The low levels of HeH₃⁴⁺ as a fork

Nucleus 1 (charge 1) is at (0,0,0); nuclei 2,3 (charge 1) are at height z = 1.5, 1.25 from the z axis, at azimuths 0° and 180°; nucleus 4 (charge 2) is at (0,0,−2.5). They are held fixed. An electron in ℝ³, at distances r₁, …, r₄ from them, has H = −½Δ − 1/r₁ − 1/r₂ − 1/r₃ − 2/r₄ in atomic units. Which levels lie below −1.05125, and in what order?

Bounds are rounded outwards (lower ones down, upper ones up). Gaps come from the printed bounds.

The point group C₂v makes the sites within {2,3} equivalent. Its 4 symmetry sectors are named here by a function that belongs to each, about the centroid, (s) being the invariant one. The second level of (s) is called 2(s). One s orbital on each of the 4 sites spans 3×(s) and (x), and the 12 p orbitals span 4×(s), 4×(x), 3×(y) and (xy).

The table gives the distances Rᵢⱼ and, from their unrounded values, the potential of the other charges Zⱼ and ⟨H⟩ (rounded up) in each nucleus's own 1s orbital.
site | to 1 | to 2 | to 3 | to 4 | Σ Zⱼ/Rᵢⱼ | 1s energy
1 | 0 | 1.95 | 1.95 | 2.5 | 1.82 | −2.24
2 | 1.95 | 0 | 2.5 | 4.19 | 1.39 | −1.84
4 | 2.5 | 4.19 | 4.19 | 0 | 0.877 | −2.87

By Birman–Schwinger, the levels below −(1.45)²/2 are as many as the eigenvalues above 1.45 of Σ ZᵢPᵢₙ/n, where Zᵢ is site i's charge and Pᵢₙ projects on its shell n of Sturmians (hydrogen orbitals with exponent 1.45) in the inner product of −½Δ + 1.05125. Past shell N, replacing 1/n by 0 can only lower that count, and by 1/(N+1) only raise it. The larger count is finite once 5/(N+1) < 1.45, from N = 3 on. Interval arithmetic gives these numbers of levels in each sector, and of states in all:
N | (s) | (x) | (y) | others | states | time
2 | ≥2 | ≥0 | ≥0 | ≥0 | ≥2 | 6 ms
3 | 3–9 | 1–4 | 1–3 | 0–1 | 5–17 | 20 ms
4 | 3–7 | 1–3 | 1–2 | 0 | 5–12 | 20 ms
6 | 4–5 | 2 | 2 | 0 | 8–9 | 40 ms
8 | 5 | 2 | 2 | 0 | 9 | 0.1 s
So exactly 9 states, not counting spin, lie below −1.05125.

Moving the exponent from 1.45 until a count changes encloses each level E.
level | N=4 (0.1 s) | N=8 (0.4 s) | N=13 (3.8 s) | functions | last gap/(−E)
1(s) | [−3.43, −2.38] | [−3.00, −2.75] | [−2.922, −2.850] | 959 | 3%
2(s) | [−2.36, −2.03] | [−2.301, −2.270] | [−2.2920, −2.2831] | 959 | 0.4%
3(s) | [−1.85, −1.27] | [−1.698, −1.642] | [−1.682, −1.666] | 959 | 1%
4(s) | [−1.41, −0.99] | [−1.241, −1.181] | [−1.220, −1.202] | 959 | 1%
5(s) | [−1.31, −0.79] | [−1.125, −1.079] | [−1.1123, −1.1024] | 959 | 0.9%
1(x) | [−1.84, −1.41] | [−1.687, −1.646] | [−1.6754, −1.6663] | 861 | 0.5%
2(x) | [−1.43, −0.95] | [−1.323, −1.291] | [−1.3155, −1.3097] | 861 | 0.4%
1(y) | [−1.47, −1.29] | [−1.4282, −1.4204] | [−1.4265, −1.4252] | 770 | 0.09%
2(y) | [−1.27, −0.85] | [−1.173, −1.151] | [−1.1678, −1.1645] | 770 | 0.3%
Of 24 pairs of levels in different sectors, these columns order 10, 23 and 23. N = 13 proves 1(s) < 2(s) < (3(s), 1(x), overlapping) < 1(y) < 2(x) < 4(s) < 2(y) < 5(s).

The counts are also what Lehmann's method needs. If (H−λ)(H+1.05125) is negative on the span of m independent trial functions of a sector, the top m of its counted levels lie above λ. With Ritz's upper bounds, even-tempered s, p, d and f Gaussians of that symmetry give
1(s) in [−2.892697, −2.892647], 2(s) in [−2.288709, −2.288683], 3(s) in [−1.675563, −1.675516], 4(s) in [−1.21168, −1.21138] and 5(s) in [−1.10888, −1.10845] (257 functions, 5.8 s);
1(x) in [−1.671802, −1.671774] and 2(x) in [−1.31370, −1.31349] (171 functions, 5.1 s).
Taking the better of each pair of bounds, 1(s) < 2(s) < 3(s) < 1(x) < 1(y) < 2(x) < 4(s) < 2(y) < 5(s).

The first excitation, to 2(s), costs between 0.603 and 0.605.

With all lengths times 0.5, N = 13 gives 1(s) in [−4.033, −4.021], 2(s) in [−3.232, −3.216], 3(s) in [−1.8271, −1.8216], 1(x) in [−2.2331, −2.2305], 1(y) in [−2.01418, −2.01374], 2(x) in [−1.4991, −1.4956], 4(s) in [−1.557, −1.546], 2(y) in [−1.35609, −1.35511] and 5(s) in [−1.3094, −1.3039]. So on the way 3(s) crosses 1(x), 3(s) crosses 1(y) and 2(x) crosses 4(s).